O(4) quantum rotors on the square–octagon lattice

Each site of the infinite square–octagon lattice (the 4.8.8 tiling, whose squares are joined by link bonds) has a unit vector n with 4 components, whose squared angular momentum L² has levels l(l + 2). A site has 2 square bonds and 1 link bond.
H = ½ Σ L_i² − 20 Σ_square n_i·n_j − 10 Σ_link n_i·n_j.
Bound the ground-state energy per site, e.

Bounds are rounded outwards (lower ones down, upper ones up). Gaps come from the printed bounds.

Write the coupling as −25n·γn, where the matrix γ has 0.4 on square bonds and 0.2 on link bonds. Then −1 ≤ γ ≤ 1, and dropping L² gives e ≥ −25. Next give each bond the share |γ_ij| of its ends' kinetic energy. Its ground state is rotation invariant, and there it is |γ_ij| times the pendulum L² − 50 cos θ, with cos θ = n_i·n_j, which is tridiagonal on the zonal harmonics C_l, since cos θ C_l = ((l + 2)C_(l+1) + l C_(l−1))/(2l + 2). Its off-diagonal entries are negative, so putting any positive numbers in place of the C_l bounds it by the least ratio of a row's value to its C_l. Successive ratios C_l/C_(l−1) = 0.726, 0.59, 0.482, 0.397, 0.331, 0.284, 0.308, 1, 1, … give at least −36.35. The shares add up to ½ per site, so e ≥ −18.175.

Completing a square gives L_i² ≥ div F_i − F_i² for any tangent field F_i. For a matrix B = b(γ), let F_i be the part of (Bn)_i tangent to the sphere, and s = n_i·(Bn)_i. Then L_i² ≥ 3(B_ii − s) + s² − (Bn)_i², and s² − 3s ≥ −9/4. What is left of H is a quadratic form in unit vectors, which its extreme eigenvalue bounds, so
e ≥ (3/2) tr b − 9/8 − ½ max(b² + 50γ),
with the trace taken per site and the maximum over −1 ≤ γ ≤ 1. Closed walks, with steps u = 0.4 and v = 0.2, give tr γ² = 2u² + v² = 0.36, tr γ⁴ = 8u⁴ + 8u²v² + v⁴ = 0.2576 and tr γ⁶ = 32u⁶ + 60u⁴v² + 18u²v⁴ + v⁶ = 0.197184, while tr γ = tr γ³ = tr γ⁵ = 0.
b = 5.41 − 4.62γ has tr b = 5.41 and b² + 50γ = 29.2681 + 0.0116γ + 21.3444γ² ≤ 50.625, so e ≥ −18.323.
b = 6.91 − 4.46γ − 1.98γ² has tr b = 6.1972 and b² + 50γ = 47.7481 − 11.6372γ − 7.472γ² + 17.6616γ³ + 3.9204γ⁴ ≤ 50.221, so e ≥ −16.940.
b = 7.08 − 3.52γ − 1.9γ² − 1.3γ³ has tr b = 6.396 and b² + 50γ = 50.1264 + 0.1568γ − 14.5136γ² − 5.032γ³ + 12.762γ⁴ + 4.94γ⁵ + 1.69γ⁶ ≤ 50.13, so e ≥ −16.596.
The spherical model's b = √(50 − 50γ) has tr b ≥ 6.6067 by Gauss quadrature, so e ≥ −16.215, which is the spin-wave energy less 9/8.

From above, independent rotors with |ψ|² = exp(κ cos θ) have ⟨cos θ⟩ = m(κ) = I₂(κ)/I₁(κ) and energy (3/8)κm − 25m². At κ = 13, m = 0.88703 and e ≤ −15.346. If |ψ|² is the distribution of the directions of correlated Gaussian vectors, the bound is only −13.858.

The table collects the lower bounds, by the degree of b. Gaps to −15.346 are relative to the best trial state's zero-point energy, −15.346 + 25 = 9.654.
method | e ≥ | gap | seconds
single bonds | −18.175 | 29% | –
degree 1 | −18.323 | 31% | 0.004
degree 2 | −16.940 | 17% | 0.009
degree 3 | −16.596 | 13% | 0.008
degree 5 | −16.409 | 11% | 0.01
degree 8 | −16.261 | 9.5% | 0.08
square root | −16.215 | 9.0% | 0.1
So −16.215 ≤ e ≤ −15.346. Second-order perturbation theory gives −(400 + 1/2 × 100)/12 ≈ −37.500, below the proved floor. Spin waves give −25 + 3/2 × 6.607 ≈ −15.09, above a trial state.

With N components, the coupling scaled as N(N − 1), and the better lower bound's gap relative to the size of the upper bound:
N | factor | e ≥ (bonds) | e ≥ (square root) | e ≤ | state | gap
2 | 1/6 | −3.181 | −2.944 | −2.784 | product | 5.7%
3 | 1/2 | −9.23 | −8.33 | −7.88 | product | 5.7%
5 | 5/3 | −30.03 | −26.61 | −25.17 | product | 5.7%
9 | 6 | −106.49 | −93.27 | −88.27 | product | 5.7%
16 | 20 | −352.25 | −306.53 | −295.90 | Gaussian | 3.6%
32 | 248/3 | −1449.75 | −1255.72 | −1234.08 | Gaussian | 1.8%